Ising model on the A15 lattice, with J₁, J₂, J₃ and h

The infinite A15 lattice has sites (0,0,0), (2,2,2) of type A and (0,2,−1), (2,−1,0), (2,1,0), (0,2,1), (−1,0,2), (1,0,2) of type B, repeated with periods (4,0,0), (0,4,0) and (0,0,4), with metric R² = x² + y² + z². Each site has a spin σ = ±1, and H = Σ J σᵢσⱼ − Σ h σᵢ, counting each pair once, with couplings labelled by symmetry class.

class | R² | example | pairs per site
1 | 4 | (2,−1,0) to (2,1,0), B–B | 3/4
2 | 5 | (0,0,0) to (2,1,0), A–B | 3
3 | 6 | (2,1,0) to (0,2,1), B–B | 3

Bound the ground-state energy per site, E₀, for (J₁, J₂, J₃, h) = (6, −2, 1, 9), (5, 1, 3, 1), (3, 2, 1, 2) and (3, −2, 2, 1).

With spatial averages M = ⟨σ⟩ and C = ⟨σᵢσⱼ⟩, the energy per site is E = (3/4)J₁C₁ + 3J₂C₂ + 3J₃C₃ − (1/4)hM_A − (3/4)hM_B. An inequality that holds in every state of a small cluster can be averaged over all the cluster's symmetry images. That makes it a linear constraint on these moments in any configuration, periodic or not. Below, a, b, c, … are the values on a cluster's sites, in order, and brackets give the classes of their pairs. Each step adds a constraint that the last optimum violates, and minimizes E again. The steps were picked from a wider search, with the final certificate known.

For (6, −2, 1, 9), E = −(9/4)M_A − (27/4)M_B + (9/2)C₁ − 6C₂ + 3C₃. Term by term, E ≥ −45/2 at the moments (M_A, M_B, C₁, C₂, C₃) = (1, 1, −1, 1, −1).
On the pair a (2,−1,0), b (2,1,0) [types BB; in class 1], L₁ = ⟨(1−a)(1−b)⟩ = 1 − 2M_B + C₁ ≥ 0. It was −2 at the last optimum; now linear programming gives E ≥ −63/4 at (1, 0, −1, 1, −1).
On (0,0,0), (2,1,0) [types AB; in class 2], L₂ = ⟨(1−a)(1+b)⟩ = 1 − M_A + M_B − C₂ ≥ 0. It was −1; now E ≥ −27/2 at (1, 1, 1, 1, −1).
On the triangle a (0,0,0), b (2,1,0), c (0,2,1) [types ABB; ab, ac in class 2; bc in 3], ⟨(b+c−a)²⟩ = 3 − 4C₂ + 2C₃ ≥ 1, as the sum is odd, so L₃ = 1 − 2C₂ + C₃ ≥ 0. It was −2; now E ≥ −39/4 at (1, 0, −1, 0, −1).
On (2,−1,0), (2,1,0), (1,0,2) [types BBB; ab in 1; ac, bc in 3], (a+b+c)² ≥ 1 gives L₄ = 1 + C₁ + 2C₃ ≥ 0. It was −2; now E ≥ −9 at (1, 1/3, −1/3, 1/3, −1/3).
On the tetrahedron a (2,−1,0), b (2,1,0), c (1,0,2), d (3,0,2) [types BBBB; ab, cd in 1; ac, ad, bc, bd in 3], ⟨(a+b+c+d−1)²⟩ = 5 − 8M_B + 4C₁ + 8C₃ ≥ 1, so L₅ = 1 − 2M_B + C₁ + 2C₃ ≥ 0. It was −2/3; now E ≥ −69/8 at (1, 1/2, 0, 1/2, 0).
The certificate is E + 69/8 = (63/16)L₁ + (9/4)L₂ + (15/8)L₃ + (9/16)L₅, in which no term is negative. From above, a search of periodic cells suggests σ = −1 only at (1,0,−2), (−2,−1,0), (2,5,0), (0,2,1), (3,0,2), (0,−2,3), with periods (4,4,4), (4,−4,4), (−4,4,4) (32-site cell). Per cell 12 of 24, 24 of 96 and 48 of 96 pairs are antiparallel, which matches the optimum, so E₀ = −69/8.
Relative to the ordering energy (a uniformly random configuration’s energy minus this one’s), 69/8, the gap went 161%, 83%, 57%, 13%, 4.3%, 0, and dropping one constraint reopens it to 91% (L₁), 13% (L₂), 22% (L₃) or 4.3% (L₅). For general couplings the multipliers are (6J₁ − 12J₂ − 24J₃ + 3h)/16 on L₁, (6J₁ − 3h)/4 on L₂, (3h − 6J₁ − 12J₂)/8 on L₃, (6J₁ + 12J₂ + 24J₃ − 3h)/16 on L₅ and (2h − 3J₁)/2 on (1 − M_A). Varying h alone, the proof holds for 9 ≤ h ≤ 12. Above 12 the structure is beaten by σ = +1 everywhere, with moments (1, 1, 1, 1, 1).

For (5, 1, 3, 1), E = −(1/4)M_A − (3/4)M_B + (15/4)C₁ + 3C₂ + 9C₃. With L₁ to L₅, E ≥ −17/2 at (1, 0, 1, −1, −1).
On the sites of L₂, L₆ = ⟨(1−a)(1−b)⟩ = 1 − M_A − M_B + C₂ ≥ 0. It was −1; now E ≥ −33/4 at (0, 0, 1, −1, −1).
On a (−1,0,−2), b (1,0,−2), c (0,−2,−1), d (0,2,−1), e (−2,−1,0), f (2,−1,0), g (0,0,0), k (−2,1,0), l (2,1,0), m (0,−2,1), o (0,2,1), p (−1,0,2), r (1,0,2) [types BBBBBBABBBBBB], add these lines, whose means follow the arrows:
  ab + cm + do + ek + fl + pr → 6C₁
  ag + bg + cg + dg + eg + fg + gk + gl + gm + go + gp + gr → 12C₂
  ac + ad + ae + ak + bc + bd + bf + bl + ce + cf + dk + dl + em + ep + fm + fr + ko + kp + lo + lr + mp + mr + op + or → 24C₃
Over 2¹³ states the least sum is −10, so L₇ = 5 + 3C₁ + 6C₂ + 12C₃ ≥ 0. It was −10; now E ≥ −59/12 at (2/3, 0, −1, −1/3, 0).
On the sites of L₇, add:
  −2g → −2M_A
  −(a + b + c + d + e + f + k + l + m + o + p + r) → −12M_B
  2(ab + cm + do + ek + fl + pr) → 12C₁
  ag + bg + cg + dg + eg + fg + gk + gl + gm + go + gp + gr → 12C₂
  ac + ad + ae + ak + bc + bd + bf + bl + ce + cf + dk + dl + em + ep + fm + fr + ko + kp + lo + lr + mp + mr + op + or → 24C₃
Over 2¹³ states the least sum is −14, so L₈ = 7 − M_A − 6M_B + 6C₁ + 6C₂ + 12C₃ ≥ 0. It was −5/3; now E ≥ −19/4 at (1, −1/3, −1, −1/3, 0).
On the sites of L₅, ⟨(a+b+c+d+1)²⟩ = 5 + 8M_B + 4C₁ + 8C₃ ≥ 1, so L₉ = 1 + 2M_B + C₁ + 2C₃ ≥ 0. It was −2/3; now E ≥ −9/2 at (1, 0, −1/3, 0, −1/3).
The certificate is E + 9/2 = (9/16)L₅ + (1/4)L₇ + (1/4)L₈ + (15/16)L₉. Take σ = −1 only at (3,0,−2), (0,2,−1), (2,−1,0), (0,2,1), (1,0,2), (2,1,4), with periods (4,0,0), (0,4,4), (0,4,−4) (16-site cell). Per cell 8 of 12, 24 of 48 and 32 of 48 pairs are antiparallel, which matches the optimum, so E₀ = −9/2.
Relative to the ordering energy, 9/2, the gap went 89%, 83%, 9.3%, 5.6%, 0, and dropping one constraint reopens it to 33% (L₇), 9.3% (L₈) or 5.6% (L₉). Dropping just L₅ costs nothing. The simpler choice of σ = −1 only where x + y − z ≡ 1 mod 4 (8-site cell) has moments (1, 0, −1, 0, 0), so the certificate's nonzero term is L₇ = 2, and it lies (1/4)·2 = 1/2 above the lower bound.

For (3, 2, 1, 2), E = −(1/2)M_A − (3/2)M_B + (9/4)C₁ + 6C₂ + 3C₃. With L₁ to L₉, E ≥ −141/20 at (1/5, −1/5, −1, −1, 1/3).
On the sites of L₃, (a+b+c)² ≥ 1 gives L₁₀ = 1 + 2C₂ + C₃ ≥ 0. It was −2/3; now E ≥ −413/76 at (7/19, 0, −1, −12/19, 5/19).
On (2,−1,0), (0,0,0), (2,1,0) [types BAB; ac in 1; ab, bc in 2], (a+b+c)² ≥ 1 gives L₁₁ = 1 + C₁ + 2C₂ ≥ 0. It was −24/19; now E ≥ −31/8 at (1/4, 5/16, −1/8, −7/16, −1/8).
On the tetrahedron a (2,−1,0), b (0,0,0), c (2,1,0), d (1,0,2) [types BABB; ac in 1; ab, bc, bd in 2; ad, cd in 3], ⟨(a+b+c+d−1)²⟩ = 5 − 2M_A − 6M_B + 2C₁ + 6C₂ + 4C₃ ≥ 1, so L₁₂ = 2 − M_A − 3M_B + C₁ + 3C₂ + 2C₃ ≥ 0. It was −7/8; now E ≥ −7/2 at (3/4, −1/6, −1/6, −5/12, −1/6).
On the sites of L₇, add:
  −4g → −4M_A
  −(a + b + c + d + e + f + k + l + m + o + p + r) → −12M_B
  ab + cm + do + ek + fl + pr → 6C₁
  2(ag + bg + cg + dg + eg + fg + gk + gl + gm + go + gp + gr) → 24C₂
  ac + ad + ae + ak + bc + bd + bf + bl + ce + cf + dk + dl + em + ep + fm + fr + ko + kp + lo + lr + mp + mr + op + or → 24C₃
Over 2¹³ states the least sum is −14, so L₁₃ = 7 − 2M_A − 6M_B + 3C₁ + 12C₂ + 12C₃ ≥ 0. It was −1; now E ≥ −13/4 at (7/8, −1/8, −1/2, −1/4, −1/8).
The certificate is E + 13/4 = (3/2)L₁₁ + (1/4)L₁₃. Take σ = −1 only at (−1,0,−2), (2,2,−2), (2,−1,0), (0,0,0), (4,0,0), (0,4,0), (0,2,1), (2,−2,2), (5,0,2), (−2,2,2), (2,2,2), (0,−2,3), (0,0,4), (2,1,4), with periods (4,4,4), (4,−4,4), (−4,4,4) (32-site cell). Per cell 12 of 24, 72 of 96 and 48 of 96 pairs are antiparallel, and the moments are (−1, 1/2, 0, −1/2, 0), so E₀ = −13/4.
Relative to the ordering energy, 13/4, the gap went 117%, 67%, 19%, 7.7%, 0, and dropping one constraint reopens it to 62% (L₁₁) or 7.7% (L₁₃). The simpler choice of σ = −1 only where x + y − z ≡ 1 mod 4 (8-site cell) has moments (1, 0, −1, 0, 0), so the certificate's nonzero term is L₁₃ = 2, and it lies (1/4)·2 = 1/2 above the lower bound.

For (3, −2, 2, 1), E = −(1/4)M_A − (3/4)M_B + (9/4)C₁ − 6C₂ + 6C₃. With L₁ to L₁₃, E ≥ −43/8 at (1/2, 0, −1, 1/2, 0).
On a (2,−1,0), b (0,0,0), c (2,1,0), d (0,2,1), e (1,0,2), f (3,0,2), g (2,2,2) [types BABBBBA], add:
  ac + ef → 2C₁
  −(ab + bc + bd + be + cg + dg + eg + fg) → −8C₂
  ae + af + cd + ce + cf + de → 6C₃
Over 2⁷ states the least sum is −4, so L₁₄ = 2 + C₁ − 4C₂ + 3C₃ ≥ 0. It was −1; now E ≥ −119/30 at (13/15, 0, −1/15, 2/15, −7/15).
On a (1,0,−2), b (3,0,−2), c (2,2,−2), d (0,2,−1), e (2,−1,0), f (0,0,0), g (2,1,0), k (2,3,0), l (0,2,1), m (1,0,2), o (3,0,2), p (2,2,2) [types BBABBABBBBBA], add:
  −(c + p) → −2M_A
  k − e → 0
  2eg + ab + dl + gk + mo → 6C₁
  −(ac + af + bc + cd + cg + ck + df + ef + fg + fl + fm + gp + kp + lp + mp + op) → −16C₂
  ad + ae + ag + be + bg + dg + dk + em + eo + gl + gm + go + kl + lm → 14C₃
Over 2¹² states the least sum is −10, so L₁₅ = 5 − M_A + 3C₁ − 8C₂ + 7C₃ ≥ 0. It was −2/5; now E ≥ −31/8 at (1, 1/6, 2/3, 1/6, −2/3).
On the sites of L₇, add:
  ab + cm + do + ek + fl + pr → 6C₁
  −(ag + bg + cg + dg + eg + fg + gk + gl + gm + go + gp + gr) → −12C₂
  ac + ad + ae + ak + bc + bd + bf + bl + ce + cf + dk + dl + em + ep + fm + fr + ko + kp + lo + lr + mp + mr + op + or → 24C₃
Over 2¹³ states the least sum is −10, so L₁₆ = 5 + 3C₁ − 6C₂ + 12C₃ ≥ 0. It was −2; now E ≥ −34/9 at (1/9, 0, −7/9, 2/9, −1/9).
On a cluster of 17 sites, optimized weights (not listed), checked on all 2¹⁷ states, give L₁₇ = 55 + 41C₁ − 88C₂ + 78C₃ ≥ 0. It was −46/9; now E ≥ −3755/996 at (89/249, 23/249, −39/83, 21/83, −43/249).
The certificate is E + 3755/996 = (3/8)L₅ + (289/332)L₁₄ + (1/4)L₁₅ + (16/249)L₁₆ + (1/664)L₁₇. Take σ = −1 only where 2x + y + z ≡ 1, 3 mod 8 (16-site cell). Per cell 4 of 12, 16 of 48 and 32 of 48 pairs are antiparallel, and the moments are (1, 1/3, 1/3, 1/3, −1/3), so −3755/996 ≤ E₀ ≤ −15/4. The gap, (1/664)·(40/3) = 5/249, comes from L₁₇ = 40/3. The search did not close it.
Relative to the ordering energy, 15/4, the gap went 43%, 5.8%, 3.3%, 0.74%, 0.54%, and dropping one constraint widens it to 5.7% (L₅), 7.5% (L₁₄), 3.7% (L₁₅), 3.3% (L₁₆) or 0.74% (L₁₇). The simpler choice of σ = −1 only where x + y − z ≡ 1 mod 4 (8-site cell) has moments (1, 0, −1, 0, 0), so the certificate's nonzero terms are L₁₄ = 1, L₁₅ = 1, L₁₆ = 2 and L₁₇ = 14, and it lies (289/332)·1 + (1/4)·1 + (16/249)·2 + (1/664)·14 = 1265/996 above the lower bound.

The searches whose results were kept took 5 s.